Sums of squares for the gap of a qutrit chain with a matrix-product ground state

On an infinite chain with the states |0⟩, |1⟩, |2⟩, Ω has amplitudes ⋯A(s₁)A(s₂)⋯, where
A(0) = [[1,0,0], [0,0,0], [0,0,−2]]
A(1) = [[0,3,0], [0,0,−1], [0,0,0]]
A(2) = [[0,0,0], [1,0,0], [0,−1,0]]
In H = Σhᵢ, each h projects 3 adjacent sites on the kernel of their density matrix in Ω. Bound the bulk gap Δ.

All bounds are rounded outwards (lower ones down, upper ones up). The percentage width comes from the printed bounds, as does the percentage after “at least”, which is rounded down.

The entries of A(s₁)A(s₂)A(s₃) give the 3-site states that occur in Ω:
(1,1): |000⟩ + 3|012⟩ + 3|120⟩
(1,2): 3|001⟩ + 3|112⟩ + 9|121⟩
(1,3): −3|011⟩ + 6|110⟩
(2,1): |122⟩ + |200⟩ + 3|212⟩
(2,2): −2|102⟩ + 3|201⟩
(2,3): −4|100⟩ − |121⟩ − 3|211⟩
(3,1): 2|022⟩ − |220⟩
(3,2): −4|002⟩ − |212⟩ − 3|221⟩
(3,3): −8|000⟩ − 2|021⟩ − 2|210⟩
They span 9 of 27 dimensions. Products of length 2 span all 3×3 matrices and 3 sites have exactly 9 zero-energy states. So on any longer stretch those differ only by their end indices, and Ω is the infinite chain's only one. The range of h, split into the parts P that it does not mix, is the orthogonal complement, spanned by these orthogonal vectors (squared norms in brackets):
P₁: φ₁ = |010⟩ (1); φ₂ = |020⟩ (1); φ₃ = |101⟩ (1); φ₄ = |111⟩ (1); φ₅ = |202⟩ (1); φ₆ = |222⟩ (1)
P₂: φ₇ = |012⟩ − |120⟩ (2); φ₈ = |021⟩ − |210⟩ (2); φ₉ = 6|000⟩ − |012⟩ − 12|021⟩ − |120⟩ − 12|210⟩ (326)
P₃: φ₁₀ = |001⟩ − |112⟩ (2); φ₁₁ = 3|100⟩ − 4|211⟩ (25); φ₁₂ = 75|001⟩ + 8|100⟩ + 75|112⟩ − 50|121⟩ + 6|211⟩ (13850)
P₄: φ₁₃ = |122⟩ − |200⟩ (2); φ₁₄ = 3|002⟩ − 4|221⟩ (25); φ₁₅ = 8|002⟩ + 75|122⟩ + 75|200⟩ − 50|212⟩ + 6|221⟩ (13850)
P₅: φ₁₆ = 2|011⟩ + |110⟩ (5)
P₆: φ₁₇ = |022⟩ + 2|220⟩ (5)
P₇: φ₁₈ = 3|102⟩ + 2|201⟩ (13)

The transfer map E(X) = ΣA(s)XA(s)ᵀ is [[1,9,0], [1,0,1], [0,1,4]] on X₁₁,X₂₂,X₃₃, [[0,−3], [−1,0]] on X₁₂,X₂₃ (likewise transposed) and −2 on X₁₃ (likewise transposed). From (x + 2)²(x² − 3)²(x³ − 5x² − 6x + 37) = 0 its top eigenvalue is λ = 4.513, with left eigenvector L = diag(1, 3.513, 6.852) and right R = diag(1, 0.3903, 0.7613). The next in modulus is 3.117, so the correlation length is 2.70.

Upper bound. Superpose, with phases zˣ = e^(ikx), the states in which site x has B in place of A, where B(0) = 3e₃₃, B(1) = 2e₂₃, B(2) = 0 in matrix units eᵢⱼ. A term of H feels only the copies with B under it, and each φ with N ≠ 0 contributes (from unrounded λ, L and R, here and below):
φ | N = ⟨φ|BAA + zABA + z²AAB⟩ | tr(N†LNR)/‖φ‖²
φ₈ | (3−4z+z²)e₃₃ | 67.809 − 83.457 cos k + 15.648 cos 2k
φ₉ | (36+24z−12z²)e₃₃ | 32.256 + 18.432 cos k − 13.824 cos 2k
φ₁₀ | 6ze₁₂ | 7.0254
φ₁₁ | (24+18z−6z²)e₂₃ | 100.12 + 69.314 cos k − 30.806 cos 2k
φ₁₂ | −450ze₁₂ + (−36+48z−16z²)e₂₃ | 6.4510 − 0.96386 cos k + 0.22243 cos 2k
φ₁₃ | −2e₂₁ | 7.0254
φ₁₄ | (18+18z)e₃₂ | 69.314 + 69.314 cos k
φ₁₅ | −150e₂₁ + (48−52z)e₃₂ | 6.6735 − 0.96386 cos k
φ₁₆ | (−12z+3z²)e₁₃ | 23.295 − 10.963 cos k
φ₁₇ | −3e₃₁ | 12.333
φ₁₈ | (12+9z)e₂₂ | 23.729 + 22.780 cos k
The sum 356.0 + 83.49 cos k − 28.76 cos 2k, over λ³tr(LR) = 697.2, is the energy per site: 0.5891 at k = 0. Less their component −1.07 along Ω, copies 0,1,2,3 sites apart overlap by 0.538, 0.278, 0.221, 0.136, and the Fourier sum of all overlaps is the squared norm per site, 2.453. So Δ ≤ 0.241. The single mode Σₓe^(ikx)(Oₓ − ⟨O⟩)Ω with O = |0⟩⟨0| and k = 0 gives 0.415. Optimizing B on 1, 2, 3, 4 sites (18, 54, 162, 486 parameters, 2 s) gives Δ ≤ 0.240, 0.238, 0.237, 0.236 at k = 0.

A short certificate, checked exactly, is M = 0.5{h₁,h₂} + 0.5{h₂,h₃} + {h₁,h₃} + ΣᵢΣ_P aᵢ(P) Pᵢ ≥ 0, where h = ΣP:
P | a₁, a₂, a₃ | 1 − Σa
P₁ | 0.1, 0.7, 0.13 | 0.07
P₂ | 0.4, 0.1, 0.43 | 0.07
P₃ | 0.7, 0, 0.23 | 0.07
P₄ | 0.25, −0.03, 0.71 | 0.07
P₅ | 0.35, 0, 0.58 | 0.07
P₆ | 0.6, 0, 0.33 | 0.07
P₇ | 0.5, −0.1, 0.53 | 0.07
The anticommutators have total weight 1 at each distance up to 2, as in H², and farther terms commute and have products ≥ 0. So the translates of M add up to at most H² − 0.07H, and Δ ≥ 0.07.

Lower bounds. Let εₘ be the least nonzero level of m consecutive terms with open ends. Terms more than 2 apart commute, so their products are ≥ 0, and ‖h‖ ≤ 1. Squaring the block and adding its translates, as Knabe did, then gives Δ ≥ (mεₘ − 2²)/(m − 2), which no length below makes positive. More flexibly, a semidefinite program makes Σᵢⱼhᵢhⱼ/(m − |i − j|) − γΣhᵢ/m + Y⊗1 − 1⊗Y ≥ 0 on the block, where Y acts on the excited states of m − 1 terms, within each class of strings that they connect. Over all translates Y cancels and only distant products are missing, so H² ≥ γH and Δ ≥ γ.
m | largest matrix | εₘ ≥ | unknowns in Y | γ | seconds
3 | 31 | 0.5363 | 270 | 0.140 | 0.2
4 | 93 | 0.3509 | 2211 | 0.186 | 4
5 | 213 | 0.3871 | – | not run | 0.2

What mattered at m = 3. Each version of that inequality is limited by a worst block state (uncertified), whose products at distance 0, 1, … add up to about the best γ, in units of its energy. With Y = 0 it has 49, 2, 49% of its energy on successive terms, whereas Y forces equal shares.
version | % of its energy in the leading parts of h | products by distance | γ
Y = 0 | P₇: 56, P₃: 21, P₄: 21, P₅: 1, the rest: 1 | 1.000, −0.023, −1.342 | none
full | P₃: 39, P₄: 39, P₇: 9, P₂: 7, the rest: 6 | 1.000, 0.002, −0.862 | 0.140
The best trial state puts <1, 10, 35, 35, 4, 4, 12% of its energy in P₁, P₂, P₃, P₄, P₅, P₆, P₇.

So 0.186 ≤ Δ ≤ 0.236, a width of 21% of the upper bound. The level ε₅ exceeds Δ by at least 64%. A ring of 9 sites has gap 0.229 (uncertified).